Bosons at fillings 1/2, 3/2 and 6 of the lowest Landau level, with V₀ = 1, V₂ = 0.1 and V₆ = 0.1

Spinless bosons on the infinite plane are confined to the lowest Landau level, with ν particles per flux quantum. A pair with relative angular momentum m costs Vₘ, with V₀ = 1, V₂ = 0.1 and V₆ = 0.1, and all others zero. We bound e, the least energy per particle, in this projected model.

Bounds are rounded outwards: lower ones down, and upper ones (the trial states' energies) up. Gaps and percentages come from the printed numbers.

The guiding centres Rⱼ have a structure factor s = ⟨|Σⱼ exp(ik·Rⱼ)|²⟩/N ≥ 0, averaged over angles and without the mean density's peak. Write x = k² and [f] = ∫s f exp(−x/2) dx. A particle has on average aₘ = 2ν − 2(−1)ᵐ + [Lₘ] ≥ 0 partners of relative angular momentum m, with Laguerre's Lₘ(x). The statistics make aₘ = 0 for odd m. With U = L₀ + 0.1L₂ + 0.1L₆ = 6/5 − (4/5)x + (4/5)x² − (1/3)x³ + (1/16)x⁴ − (1/200)x⁵ + (1/7200)x⁶, e = ½ΣVₘaₘ = 1.2ν − 1.2 + [U]/2. Since s ≥ 0, any W ≤ U has [W] ≤ [U]. A certificate is a W whose moment the constraints bound from below. Interval arithmetic proves each inequality for all x > 0.

ν = 1/2.
W = 0.5053L₀ − 0.2261L₁ − 0.0299L₃ + 0.0075L₅ + 0.1051L₆ + 0.0023L₇ = 0.3642 − 0.3684x + 1.6101x²/2 − 2.2276x³/6 + 1.6945x⁴/24 − 0.6864x⁵/120 + 0.1212x⁶/720 − 0.0023x⁷/5040 ≤ U

x | 0.5 | 1 | 2 | 3.6 | 7 | 11.1 | 19
U | 0.9621 | 0.9243 | 0.9822 | 0.9126 | 2.834 | 1.056 | 287
W | 0.3391 | 0.4946 | 0.8348 | 0.9126 | 2.701 | 1.056 | 287

So [W] = 1.7132 − 0.7284ν + 0.5053a₀ + 0.1051a₆, and e ≥ −0.6 + 0.6745 = 0.0745.

ν = 3/2.
W = −0.345L₁ − 0.018L₃ + 0.002L₅ + 0.1L₆ = −0.261 − 0.211x + 1.466x²/2 − 2.002x³/6 + 1.51x⁴/24 − 0.602x⁵/120 + 0.1x⁶/720 ≤ U

x | 0.5 | 1 | 2 | 4 | 6.1 | 13.2
U | 0.9621 | 0.9243 | 0.9822 | 0.9156 | 1.890 | −8.181
W | −0.2212 | −0.0146 | 0.4347 | 0.8068 | 1.889 | −8.337

So [W] = 0.922 + 0.522ν + 0.1a₆, and e ≥ 0.6 + 0.8525 = 1.4525.

ν = 6.
W = −0.33L₁ − 0.01L₃ + 0.01L₅ + 0.09L₆ = −0.24 − 0.23x + 1.42x²/2 − 1.89x³/6 + 1.4x⁴/24 − 0.55x⁵/120 + 0.09x⁶/720 ≤ U

x | 0.5 | 1 | 2 | 4 | 5.5 | 7 | 13
U | 0.9621 | 0.9243 | 0.9822 | 0.9156 | 1.413 | 2.834 | −7.346
W | −0.2134 | −0.0211 | 0.4147 | 0.7920 | 1.336 | 2.627 | −7.645

So [W] = 0.84 + 0.48ν + 0.09a₆, and e ≥ 6 + 1.86 = 7.86.

From above, a condensate with one vortex in each cell of area 2π has e = νΣU(G²) exp(−G²/2), over all reciprocal vectors. The triangular lattice's first shells, of six each, have G² = 4π/√3 times 1, 3 and 4, where U = 3.123, 1295 and 16880. The table sums all shells, unrounded, and its rectangular lattice is the best of 93 shapes tried. Laughlin's 1/p state has aₘ = 0 for m < p, so its energy is at most the largest that the constraints then allow.

State | ν = 1/2 | ν = 3/2 | ν = 6
triangular vortex lattice | 0.948 | 2.85 | 11.37
square vortex lattice | 0.813 | 2.44 | 9.76
rectangular vortex lattice, sides 1 : √2.5 | 0.770 | 2.31 | 9.24
Laughlin fluid | 0.533 (1/2) | – | –
domains of Laughlin's 1/2 and a vortex lattice | – | 2.55 (lattice at ν = 7/4) | –

Optimized lower bounds follow, first from the pair constraints up to a given m, and last with one group of them left out.

Constraints | ν = 1/2 | ν = 3/2 | ν = 6 | Time
m ≤ 6 | 0.064 | 1.45 | 8.03 | 0.02 s
m ≤ 7 | 0.074 | 1.45 | 8.03 | 0.02 s
m ≤ 11 | 0.078 | 1.45 | 8.04 | 0.04 s
m ≤ 15 | 0.078 | 1.45 | 8.04 | 0.05 s
m ≤ 19 | 0.079 | 1.45 | 8.04 | 0.06 s
m ≤ 19 without the statistics' zeros | 0 | 0.57 | 5.72 | –
m ≤ 19 without aₘ ≥ 0 | −0.289 | 1.11 | 7.45 | –

With gaps relative to the best trial energy:
At ν = 1/2, 0.079 ≤ e ≤ 0.533 (85%).
At ν = 3/2, 1.4525 ≤ e ≤ 2.31 (37%).
At ν = 6, 8.04 ≤ e ≤ 9.24 (13%).

The first amplitudes at the relaxations' optima are uncertified, and 0 means under 0.0005.

m | 0 | 2 | 4 | 6
ν = 1/2: aₘ with pair constraints | 0 | 1.58 | 5.18 | 0
ν = 3/2: aₘ with pair constraints | 1.98 | 9.41 | 4.29 | 0
in the best trial state | 3.88 | 6.06 | 9.29 | 1.31
ν = 6: aₘ with pair constraints | 12.86 | 32.34 | 23.65 | 0
in the best trial state | 15.51 | 24.26 | 37.18 | 5.24